An image state above a polarizable sheet

A sheet with screening length r₀ = 200 gives v = 0.25/z − 0.25∫₀^∞ e^(−t) dt/(z + 100t). In atomic units H = −½ d²/dz² + V on the continuum z > 0, with a hard wall at 0 and V = −v. Enclose E, the second level.

Bounds are rounded outwards (lower ones down, upper ones up), and coefficients so as to raise the parabola. Gaps and percentages come from the printed numbers.

Near 0, v ≈ 0.25/z − 0.0025 ln(56.15/z), and far out v ≈ 25/z² − 5000/z³. Since V ≥ −0.25/z, the Coulomb level with one node, n = 2, gives E ≥ −0.25²/(2·2²) = −1/128. V is concave in z², so it lies below the parabola −0.002673 + 0.000000203z² that touches at z = 74. Its frequency is ω = √0.000000406, so E ≤ −0.002673 + 3.5ω ≤ −0.000442.

Some values, each from the unrounded v:
z | z·v | V | parabola
0.8 | 0.241 | −0.302 | −0.00267
3 | 0.227 | −0.0757 | −0.00267
7 | 0.210 | −0.0299 | −0.00266
10 | 0.200 | −0.0200 | −0.00265
20 | 0.175 | −0.00877 | −0.00259
30 | 0.158 | −0.00528 | −0.00249
40 | 0.145 | −0.00363 | −0.00235
70 | 0.118 | −0.00169 | −0.00168
100 | 0.101 | −0.00101 | −6.43e-4

Temple's E ≥ ⟨H⟩ − variance/(ρ − ⟨H⟩) needs a floor ρ under all but two levels. Counting nodes in a staircase below V gives ρ = −0.00126.

Lehmann's and Ritz's bounds from z (1 + (α − 0.25)z)exp(−αz), with a geometric sequence of α chosen afresh in each row. The moments (uncertified) are Ritz's, and the variance is that of the mixture with the highest Temple bound. Gaps are relative to the binding at the best upper bound.
functions | first α | ratio | ⟨z⟩ | ⟨v⟩ | variance | lower | upper | gap/binding | seconds, given the α
2 | 0.11 | 2 | 26.4 | 0.0107 | 6.3e-8 | −0.004247 | −0.004224 | 0.0054 | 0.02
3 | 0.11 | 2 | 26.5 | 0.0105 | 1.0e-8 | −0.0042293 | −0.0042259 | 8.0e-4 | 0.02
4 | 0.1 | 1.5 | 27.1 | 0.0103 | 6.8e-9 | −0.0042294 | −0.0042276 | 4.3e-4 | 0.02
6 | 0.1 | 1.3 | 27.0 | 0.0103 | 1.4e-9 | −0.00422858 | −0.00422813 | 1.1e-4 | 0.03
9 | 0.05 | 1.5 | 27.0 | 0.0103 | 1.0e-10 | −0.004228158 | −0.004228128 | 7.1e-6 | 0.04
13 | 0.1 | 1.3 | 27.0 | 0.0103 | 4.6e-12 | −0.0042281365 | −0.0042281351 | 3.3e-7 | 0.05

So −0.0042281365 ≤ E ≤ −0.0042281351. Half of the variance comes from z < 1.6 with two functions, and from z < 0.22 with 13. Relative to the binding energy, the earlier lower bound falls short of the best upper one by 85% (Coulomb). The state is bound by about 115 meV, 1.4 nm above the wall on average.

Some low levels:
level | lower | upper
1 | −0.0247787 | −0.0247786
2 | −0.0042282 | −0.0042281
3 | −0.0011968 | −0.0011967
4 | −0.0004081 | −0.0004080
The first two levels' upper bounds give binding energies in the ratio 5.9, against 4 for 1/z.